Pairing of 23 active neutrons in the orbits below ²⁰⁸Pb: quasi-spin bounds

Above a frozen core, the model keeps six levels (h9/2, f7/2, i13/2, p3/2, f5/2, p1/2) at ε = 0, 1.1, 1.8, 2.5, 2.8, 3.4 MeV, with room for 5, 4, 7, 2, 3, 1 time-reversed pairs. Of the 23 neutrons, one in h9/2 stays unpaired (seniority 1), and its fixed energy 0 is left out. With p_j pairs in level j, and S₊ = Σ S_j₊ creating a pair in any state,
H = 2.2 p₂ + 3.6 p₃ + 5 p₄ + 5.6 p₅ + 6.8 p₆ − G S₊S₋, G = 0.15 MeV.
Bound the lowest energy E in this sector.

Bounds are rounded outwards (lower ones down, upper ones up), and the terms that go into them to the safe side. Gaps come from the printed numbers, unless stated otherwise.

Blocking leaves Ω = 4, 4, 7, 2, 3, 1 places for 11 pairs. The levels are quasi-spins 2, 2, 7/2, 1, 3/2, 1/2, with S_j₊S_j₋ = p_j(Ω_j − p_j + 1). The Fermi sea p = (4, 4, 3, 0, 0, 0) gives E ≤ 19.6 − 0.15·(4·1 + 4·1 + 3·5) = 16.15. The total quasi-spin is ≤ 21/2, so its Casimir gives S₊S₋ ≤ 11·11 = 121 and E ≥ 19.6 − 0.15·121 = 1.45. The state φ that attains 121 fills each level to 11/21, and has energy (11/21)·67.6 − 18.15 ≤ 17.26.

Schur complement. The state φ draws 11 of 21 places without replacement, so its energy variance is (11·10/20)·[300.4/21 − (67.6/21)²] ≤ 21.684. Orthogonal to φ the quasi-spin is ≤ 19/2, so S₊S₋ ≤ 10·10 and H ≥ 19.6 − 0.15·100 = 4.6. With φ's energy rounded down, the lower root of (17.259 − E)(4.6 − E) = 21.684 gives E ≥ 3.07.

Cauchy–Schwarz. With weights w = 0.18, 0.22, 0.326, 0.108, 0.133, 0.033 of sum 1, S₊S₋ ≤ Σ S_j₊S_j₋/w_j, so H ≥ Σ f_j(p_j) with convex f_j:
f₁ = −(0.15/0.18) p(5 − p), increments −3.33, −1.67, 0, 1.67
f₂ = 2.2 p − (0.15/0.22) p(5 − p), increments −0.53, 0.84, 2.20, 3.56
f₃ = 3.6 p − (0.15/0.326) p(8 − p), increments 0.38, 1.30, 2.22, 3.14, 4.06, 4.98, 5.90
f₄ = 5 p − (0.15/0.108) p(3 − p), increments 2.22, 5.00
f₅ = 5.6 p − (0.15/0.133) p(4 − p), increments 2.22, 4.47, 6.73
f₆ = 6.8 p − (0.15/0.033) p(2 − p), increments 2.25
The 11 smallest increments end at 2.22 (next: 2.22) and give p = (4, 3, 3, 0, 1, 0), so E ≥ −3.334 + 2.509 + 3.898 + 0 + 2.216 + 0 ≥ 5.28.

Two-level pieces. Write H as a sum of five pieces, each with one step of the spectrum and a share of G, so that E is at least the sum of their minima. With q pairs above level k, a piece is tridiagonal in q, for two quasi-spins that Perron–Frobenius makes maximal.
k | piece | quasi-spins | q | lowest ≥
1 | 2.2 q − 0.0315 S₊S₋ | 2, 17/2 | 7 to 11 | 12.696
2 | 1.4 q − 0.0555 S₊S₋ | 4, 13/2 | 3 to 11 | 0.754
3 | 1.4 q − 0.0495 S₊S₋ | 15/2, 3 | 0 to 6 | −3.533
4 | 0.6 q − 0.012 S₊S₋ | 17/2, 2 | 0 to 4 | −1.007
5 | 1.2 q − 0.0015 S₊S₋ | 10, 1/2 | 0 to 1 | −0.166
Piece 1 has diagonal (12.8485, 14.891, 17.0595, 19.354, 21.7745) and off-diagonal −0.0315·(√320, √486, √480, √308). Shifted by −12.696, its pivots are 0.153, 0.113, 0.0922, 1.49, 8.9 > 0.
Piece 4 has diagonal (−0.924, −0.408, 0.156, 0.768, 1.428) and off-diagonal −0.012·(√308, √480, √486, √320). Shifted by 1.007, its pivots are 0.0830, 0.0646, 0.0937, 1.03, 2.4 > 0.
Piece 5 has diagonal (−0.165, 1.0335) and off-diagonal −0.0015·(√110). Shifted by 0.166, its pivots are 0.00100, 0.95 > 0.
Summing all five, E ≥ 8.74.

Barta. No off-diagonal element of H is positive, so E is at least the least local energy Hψ/ψ of any ψ > 0. With the amplitude Π x_j^p_j on each placement of the 11 pairs, Hψ/ψ = Σ 2ε_j p_j − G[11 + (Σ p_j/x_j)(Σ (Ω_j − p_j) x_j)]. For x = 1, 0.78, 0.46, 0.29, 0.27, 0.23, the five lowest of the 531 fillings p and the highest are
(4, 0, 5, 2, 0, 0): 28 − 0.15·(11 + 21.767·5.08) ≥ 9.76
(4, 4, 3, 0, 0, 0): 19.6 − 0.15·(11 + 15.65·3.46) ≥ 9.82
(4, 0, 6, 1, 0, 0): 26.6 − 0.15·(11 + 20.492·4.91) ≥ 9.85
(0, 0, 5, 2, 3, 1): 51.6 − 0.15·(11 + 33.2251·8.04) ≥ 9.88
(4, 0, 7, 0, 0, 0): 25.2 − 0.15·(11 + 19.218·4.74) ≥ 9.88
(0, 4, 6, 0, 0, 1): 37.2 − 0.15·(11 + 22.52·5.85) ≥ 15.78
So E ≥ 9.76.

The projected BCS state (S₁₊ + 0.56 S₂₊ + 0.33 S₃₊ + 0.2 S₄₊ + 0.17 S₅₊ + 0.13 S₆₊)¹¹|blocked⟩/11! has a squared norm of about 0.00688, the t¹¹ coefficient of (1 + t)⁴ (1 + 0.3136 t)⁴ (1 + 0.1089 t)⁷ (1 + 0.04 t)² (1 + 0.0289 t)³ (1 + 0.0169 t). It has ⟨p⟩ ≈ 3.61, 2.94, 3.32, 0.474, 0.544, 0.113 and, from unrounded values, Σ 2ε_j⟨p_j⟩ ≤ 24.603 and ⟨S₊S₋⟩ ≥ 89.2225, so E ≤ 24.603 − 0.15·89.2225 ≤ 11.220. Barta's least and greatest local energies Hψ/ψ for a converged ψ > 0 (531 components, 30 ms) give 11.206 ≤ E ≤ 11.207, with ⟨p⟩ ≈ 3.61, 2.93, 3.34, 0.482, 0.539, 0.106. That upper bound is a gain of 4.943 MeV on the sea, of which this projected state misses 0.26%.

The column G = 0.15 gives the gap from each lower bound above to 11.207, as a share of that gain. The other two use their own gains, and retuned, unrounded bounds.
method | G = 0.0375 | G = 0.15 | G = 0.6 | time
Casimir | 1585% | 197% | 32% | <1 ms
Schur | 1832% | 165% | 11% | <1 ms
Cauchy–Schwarz | 696% | 120% | 64% | 80 ms
two-level pieces | 390% | 50% | 2.9% | 0.1 s
Barta | 185% | 29% | 1.7% | 50 ms